Enclosing the natural occupation numbers of epichlorohydrin

Epichlorohydrin, C₃H₅ClO, has the SMILES ClCC1CO1, whose order numbers its heavy atoms. The conformer taken has these (x, y, z) in Å: Cl1 (−0.13, 0.34, −2.43), C2 (0.23, −0.67, −1.00), C3 (−0.51, −0.12, 0.19), C4 (0.13, 0.82, 1.11), O5 (−0.02, −0.56, 1.46), H on C2 (1.31, −0.66, −0.83), H on C2 (−0.08, −1.69, −1.22), H on C3 (−1.60, −0.11, 0.10), H on C4 (−0.48, 1.52, 1.69), H on C4 (1.16, 1.14, 0.93). Ĥ is the Coulomb Hamiltonian of 8 electrons (40 more are frozen) in 8 orbitals: 21a² 22a² 23a² 24a² of Hartree–Fock (RHF) in cc-pVDZ, and the span of their 4 most occupied MP2 natural virtuals. Its rounded integrals define a finite-basis problem, not the continuum one. Energies are in mEh, with totals counted from E(RHF) = −650.843 Eh. The Fock levels are 21a −467 (58% on O5), 22a −457, 23a −440 (76% on Cl1), 24a −437 (62% on Cl1), 25a 475 (48% on C3), 26a 930, 27a 972 and 28a 983. Percentages are uncertified weights of orbitals on atoms and, below, of vectors in excitations i → a of the RHF determinant (only the largest are listed).

ψ is the lowest of 1764 ¹A states (in C₁), and n₁ ≥ … ≥ n₈ are the eigenvalues of its spin-summed one-electron density matrix. Given sharp floors L under its energy and β under the next level, bound them from the energies E and occupations of trial states φ: Ritz vectors in the Hartree–Fock determinant's Krylov spaces. Bounds are rounded outwards. Widths are taken from the printed bounds; other table entries, intermediate steps and diagnostics use unrounded values.

As an exception, sums of occupations come from their rounded bounds. The margin (±) from Weyl's inequality is rounded up.

The second ¹A level (65% 21a → 25a), rounded down, is β = 545. A verified Cholesky factorization of Ĥ − β plus a rank-one term proves that only ψ lies below it (this step needs the whole matrix, and is not timed below). A converged Temple bound gives L ≈ −35.744. By Eckart, the angle between φ and ψ has sin²θ ≤ (E − L)/(β − L). Half of any orbital's occupation is a probability, sin²α, and no measurement separates two states by more than their angle, so α moves by at most θ. By min–max this holds for each n_k.

Krylov 2 lies 1.9352 above L, so θ ≤ arcsin √(1.9352/580.744) ≈ 0.05776. Its n₅ = 0.0101 has α = 0.0711, so ψ's lies between 2 sin²(0.0711 − θ) and 2 sin²(0.0711 + θ), in [0.0003, 0.0331]. Its n₄ = 1.9897 has α = 1.4989, so ψ's lies between 2 sin²(1.4989 − θ) and 2 sin²(1.4989 + θ), in [1.966, 2]. Weyl's inequality with the trace distance gives only n₅ = 0.0101 ± 0.116, which does not even prove it positive. The last column divides by the uncertified true n₅ = 0.0122.
φ | dimension | ms to find φ | E − L | θ ≤ | true θ (uncertified) | n₄ of φ | of ψ | n₅ of φ | of ψ | width/n₅
RHF | 1 | <0.1 | 35.7 | 0.251 | 0.14 | 2 | [1.876, 2] | 0 | [0, 0.124] | 10
Krylov 2 | 2 | 7 | 1.94 | 0.0578 | 0.036 | 1.9897 | [1.966, 2] | 0.0101 | [0.0003, 0.0331] | 2.7
Krylov 4 | 4 | 14 | 0.0436 | 0.00867 | 0.0049 | 1.9882 | [1.9854, 1.9908] | 0.0117 | [0.0091, 0.0145] | 0.44
Krylov 6 | 6 | 21 | 0.00317 | 0.00234 | 0.0019 | 1.9877 | [1.9869, 1.9885] | 0.0122 | [0.0114, 0.0130] | 0.13
Krylov 8 | 8 | 28 | 0.000662 | 0.00107 | 0.00081 | 1.9877 | [1.98733, 1.98801] | 0.0122 | [0.01188, 0.01256] | 0.056

With Krylov 8's θ ≤ 0.00107:
occupation | φ's natural orbital | in φ | α | in ψ
n₁ | 73% 21a | 1.9935 | 1.5137 | [1.99324, 1.99373]
n₂ | 40% 24a | 1.9912 | 1.5045 | [1.99094, 1.99151]
n₃ | 65% 23a | 1.9910 | 1.5038 | [1.99074, 1.99132]
n₄ | 69% 22a | 1.9877 | 1.4922 | [1.98733, 1.98801]
n₅ | 100% 25a | 0.0122 | 0.0782 | [0.01188, 0.01256]
n₆ | 72% 27a | 0.0089 | 0.0667 | [0.00861, 0.00918]
n₇ | 73% 28a | 0.0088 | 0.0665 | [0.00854, 0.00911]
n₈ | 87% 26a | 0.0066 | 0.0577 | [0.00640, 0.00690]

The weak occupations, from n₅ on, add up to [0.0354, 0.0378], while 8 less the others gives [0.0354, 0.0378]. Provably none lies between 0.02 and 1.98, a common rule for choosing active orbitals. Lowering L by 0.1 would widen n₅ to [0.0084, 0.0167], by 1 to [0.002, 0.029] and by 10 to [0, 0.086].

Varying Cl1–C2 (moving its two sides rigidly), with new orbitals, Krylov 8 gives:
Cl1–C2 | E − L | β − L | θ ≤ | n₄ of φ | of ψ | n₅ of φ | of ψ
1.60 Å | 0.000641 | 568 | 0.00107 | 1.9865 (22a) | [1.98610, 1.98681] | 0.0132 (25a) | [0.01289, 0.01359]
1.79 Å | 0.000662 | 581 | 0.00107 | 1.9877 (22a) | [1.98733, 1.98801] | 0.0122 (25a) | [0.01188, 0.01256]
2.10 Å | 0.00137 | 458 | 0.00174 | 1.9818 (24a) | [1.9811, 1.9825] | 0.0115 (27a) | [0.0110, 0.0121]